Bounds on the addition energy of a seven-site cluster with 13 bonds in the Hubbard model

The seven sites have one orbital each, and the 13 bonds are 1–2–…–7, 1–4, 2–5, 2–6, 2–7, 4–6, 4–7 and 5–7. The Hamiltonian is H = −t Σ hᵢⱼ + U Σ nᵢ↑nᵢ↓, where hᵢⱼ = Σσ (c†ᵢσ cⱼσ + h.c.) hops along a bond. Here t = 1 and U = 3, so energies are in units of t.

E(N) is the lowest energy of this finite lattice model with N electrons and any spin. We bound Δ = E(6) + E(4) − 2E(5).

Bounds are rounded outwards (lower ones down, upper ones up). Differences and percentages come from the printed numbers.

The one-electron levels are −4, −0.732, 0 (twice), 1 (twice) and 2.732, so five free electrons leave an open shell, with one in the two orbitals at 0.

energy | N = 4 | N = 5 | N = 6 | second difference
free electrons | −9.464 | −9.464 | −9.464 | 0.000
least interaction energy | 0 | 0 | 0 | 0
best determinant found (upper bounds) | −8.005 | −7.478 | −6.324 | 0.627
Lanczos vector (upper bounds) | −8.352 | −7.828 | −6.773 | 0.531

The Lanczos vectors have spins 0, 1/2 and 0. To prove Δ > 0, lower bounds on E(4) and E(6) must add up to more than 2×(−7.828) = −15.656. For each N we minimize ⟨H⟩ over moments for which ⟨A†B⟩ is a positive semidefinite matrix and ⟨A†(Σnᵢ − N)⟩ = 0, averaging over the 24 permutations of the sites that preserve H, and verify the dual solution in interval arithmetic. For N = 5 every multiplet has a member with total Sᶻ = ½, so that is fixed too. At odd N, operators that lead to an impossible sector are set to annihilate the state. Rung 0 draws A and B from 1, cᵢσ, nᵢ, nᵢ↑nᵢ↓, cᵢ↑cᵢ↓ and the spins Sᵢ, and each later rung adds a family, all together with adjoints, spin-rotated images and i ↔ j.

rung | added | most moments | seconds | E(4) ≥ | E(5) ≥ | E(6) ≥ | Δ ≥ | Δ ≤
0 | – | 78 | 0.2 | −9.465 | −9.465 | −9.212 | −3.021 | 3.805
1 | nᵢ↓cᵢ↑ on the 7 sites | 108 | 0.2 | −8.572 | −8.337 | −7.541 | −0.457 | 1.549
2 | Sᶻᵢcⱼ↑ + S⁻ᵢcⱼ↓ on the 13 bonds | 241 | 0.4 | −8.440 | −8.018 | −7.010 | 0.206 | 0.911
3 | Sᶻᵢcₖ↑ + S⁻ᵢcₖ↓ on the 8 pairs i, k two bonds apart | 356 | 0.8 | −8.374 | −7.889 | −6.829 | 0.453 | 0.653
4 | nᵢcⱼ↑ on the 13 bonds | 541 | 1.8 | −8.363 | −7.867 | −6.819 | 0.474 | 0.609
5 | c†ᵢσ cⱼσ′ and cᵢσ cⱼσ′ on the 13 bonds | 606 | 2.4 | −8.362 | −7.864 | −6.817 | 0.477 | 0.603
6 | c†ⱼ↓cᵢ↑cᵢ↓ on the 13 bonds | 798 | 3.9 | −8.356 | −7.852 | −6.794 | 0.506 | 0.579

Rung 2 is the first to prove Δ > 0. By the last, five electrons are favoured over both 4 and 6 for every chemical potential between −7.828 + 8.356 = 0.528 and −6.794 + 7.828 = 1.034. Rung 4 shows that the determinants' 0.627 is too high. The last brackets on the three energies are 0.004, 0.024 and 0.021 wide, which makes that on Δ 0.073 wide, or 14% of the trial states' |Δ|.

Rung 6 gives these bounds when it is told less about the sector.

rung 6 with | E(4) ≥ | E(5) ≥ | E(6) ≥ | Δ ≥ | Δ ≤
no condition on Sᶻ | −8.356 | −7.865 | −6.794 | 0.506 | 0.605
only ⟨Σnᵢ⟩ = N | −8.358 | −7.867 | −6.794 | 0.504 | 0.609

These are some of the last rung's uncertified moments, with the symmetry-averaged trial states' in brackets.

moment | N = 4 | N = 5 | N = 6
⟨n₁⟩ | 0.741 (0.742) | 0.811 (0.794) | 1.085 (1.093)
⟨n₂⟩ | 0.438 (0.437) | 0.856 (0.875) | 0.989 (0.991)
⟨n₅⟩ | 0.547 (0.547) | 0.555 (0.555) | 0.618 (0.611)
Σ⟨nᵢ↑nᵢ↓⟩ | 0.233 (0.234) | 0.347 (0.359) | 0.646 (0.662)

Around other electron numbers, rung 6 gives:

N | E(N) ≥ | E(N) ≤ | Δ ≥ | trial Δ | Δ ≤
2 | −7.605 | −7.604 | – | – | –
3 | −8.115 | −8.114 | 0.267 | 0.272 | 0.274
4 | −8.356 | −8.352 | 0.737 | 0.762 | 0.770
5 | −7.852 | −7.828 | 0.506 | 0.531 | 0.579
6 | −6.794 | −6.773 | 0.477 | 0.564 | 0.606
7 | −5.217 | −5.154 | 0.501 | 0.652 | 0.778
8 | −3.013 | −2.883 | −0.004 | 0.065 | 0.325
9 | −0.553 | −0.547 | – | – | –